Effective mass along ∇x from the ground state's density, in a monoclinic lattice with space group P2

In the infinite continuum, H = −∇² + (∇²√ρ)/√ρ has ground state √ρ, where

ρ = 1 − 0.15 C₁ + 0.25 C₂ + 0.1 C₃ − 0.25 C₄
C₁ = cos x
C₂ = sin y
C₃ = cos z
C₄ = cos x cos y

The coordinates are the phases of the reciprocal basis vectors, in which ∇² = ∂x² + 0.5∂x∂z + 1.25∂y² + 1.5∂z². For small k along ∇x the lowest band is φ|k|². Bound φ = m/m*, which is also a mean-field condensate's superfluid fraction at this density.

Bounds are rounded outwards (lower ones down, upper ones up). Percentages come from the printed numbers.

For periodic u, the state √ρ exp(iκ(x + u)) has energy κ²J, where J = ⟨ρ|∇(x + u)|²⟩ is a mean over the cell. The best u is exact to order κ², so φ = min J. Subdividing the cell proves 0.39 ≤ ρ ≤ 1.61, so φ ≥ 0.39. By Cauchy–Schwarz, any conserved current also gives a lower bound. A uniform one gives φ ≥ 1/⟨1/ρ⟩ ≥ 0.93. At fixed x, ρ averages to 1 − 0.15 cos x, so the best u(x) gives the harmonic mean of that, φ ≤ 0.989.

Any u has a residual r = ∇·ρ∇(x + u), and correcting it would lower J by exactly ⟨r (−∇·ρ∇)⁻¹ r⟩. Replacing ρ there by its extremes puts the minimum between J − R/0.39 and J − R/1.61, where R = ⟨r (−∇²)⁻¹ r⟩. These 14 waves are needed, with −∇²f = tf:

wave | t | mean square
f₁ = sin x | 1 | 1/2
f₂ = sin z | 1.5 | 1/2
f₃ = sin x cos y | 2.25 | 1/4
f₄ = sin(x − z) | 2 | 1/2
f₅ = sin x sin y | 2.25 | 1/4
f₆ = sin y sin z | 2.75 | 1/4
f₇ = sin(x + z) | 3 | 1/2
f₈ = sin(x − z) cos y | 3.25 | 1/4
f₉ = sin 2x | 4 | 1/2
f₁₀ = sin(x + z) cos y | 4.25 | 1/4
f₁₁ = sin 2x cos y | 5.25 | 1/4
f₁₂ = sin x sin 2y | 6 | 1/4
f₁₃ = sin 2z | 6 | 1/2
f₁₄ = sin 2x cos 2y | 9 | 1/4

∇x·∇C₁ = −f₁, ∇x·∇C₂ = 0, ∇x·∇C₃ = −0.25 f₂ and ∇x·∇C₄ = −f₃. So u = 0 has r = 0.15 f₁ − 0.025 f₂ + 0.25 f₃ and R = 0.15²×(1/2)/1 + 0.025²×(1/2)/1.5 + 0.25²×(1/4)/2.25 ≈ 0.01840, giving 0.952 ≤ φ ≤ 0.989. Next vary u in f₁, f₂ and f₃.

−∇·(C₁∇f₁) = f₉
−∇·(C₂∇f₁) = f₅
−∇·(C₃∇f₁) = (3/8) f₄ + (5/8) f₇
−∇·(C₄∇f₁) = f₁₁
−∇·(C₁∇f₂) = −(5/8) f₄ + (7/8) f₇
−∇·(C₂∇f₂) = (3/2) f₆
−∇·(C₃∇f₂) = (3/2) f₁₃
−∇·(C₄∇f₂) = −(5/8) f₈ + (7/8) f₁₀
−∇·(C₁∇f₃) = (13/8) f₁₁
−∇·(C₂∇f₃) = (7/4) f₁₂
−∇·(C₃∇f₃) = f₈ + (5/4) f₁₀
−∇·(C₄∇f₃) = (1/2) f₉ + (9/8) f₁₄

With coefficients c₁, c₂ and c₃, J = 1 − 0.15 c₁ + 0.025 c₂ − 0.125 c₃ + 0.5 c₁² + 0.75 c₂² + 0.5625 c₃². Near its minimum, u = 0.15 f₁ − 0.02 f₂ + 0.11 f₃ has J ≈ 0.98161 and
r = 0.005 f₂ + 0.0025 f₃ − 0.00375 f₄ − 0.0375 f₅ + 0.0075 f₆ − 0.012 f₇ − 0.007875 f₈ + 0.03625 f₉ − 0.018125 f₁₀ + 0.0643125 f₁₁ − 0.048125 f₁₂ + 0.003 f₁₃ + 0.0309375 f₁₄.
Then R ≈ 0.000707 (its largest parts being 28% from f₁₁, 23% from f₉ and 22% from f₅), so 0.9797 ≤ φ ≤ 0.9812. The best u has the symmetry of ∇x·∇ρ, and all such waves up to a cutoff give:

symmetrized waves in u | J ≤ | φ ≥ | φ ≤ | width/(1 − φ) | time
5 with t ≤ 2.25 | 0.9815 | 0.9800 | 0.9811 | 5.7% | 1 ms
11 with t ≤ 4 | 0.98124 | 0.98027 | 0.98101 | 3.9% | 2 ms
25 with t ≤ 6.5 | 0.98088 | 0.98074 | 0.98085 | 0.57% | 1 ms
57 with t ≤ 11.5 | 0.980826 | 0.980809 | 0.980822 | 0.068% | 2 ms
133 with t ≤ 19.25 | 0.9808185 | 0.9808171 | 0.9808182 | 0.0057% | 3 ms
296 with t ≤ 33.25 | 0.98081783 | 0.98081779 | 0.98081782 | 0.00016% | 8 ms

So 1.01955733 ≤ m*/m ≤ 1.01955737. Second order in ρ − 1 gives 1 − 0.01840, which is provably too high, by about 4.1% of 1 − φ. Along ∇y, φ lies in [0.9584, 0.9585], so that direction is heavier. Along ∇z, φ lies in [0.9940, 0.9941], so that direction is lighter.

Changing the modulation gives:

ρ | second order | certified φ
1 − 0.075 C₁ + 0.125 C₂ + 0.05 C₃ − 0.125 C₄ | 0.9954 | [0.9953, 0.9954]
1 + 0.25 C₂ + 0.1 C₃ − 0.25 C₄ | 0.9928 | [0.9926, 0.9927]
1 − 0.15 C₁ + 0.1 C₃ − 0.25 C₄ | 0.9816 | [0.9811, 0.9812]
1 − 0.15 C₁ + 0.25 C₂ − 0.25 C₄ | 0.9818 | [0.9810, 0.9811]
1 − 0.15 C₁ + 0.25 C₂ + 0.1 C₃ | 0.9885 | [0.9882, 0.9883]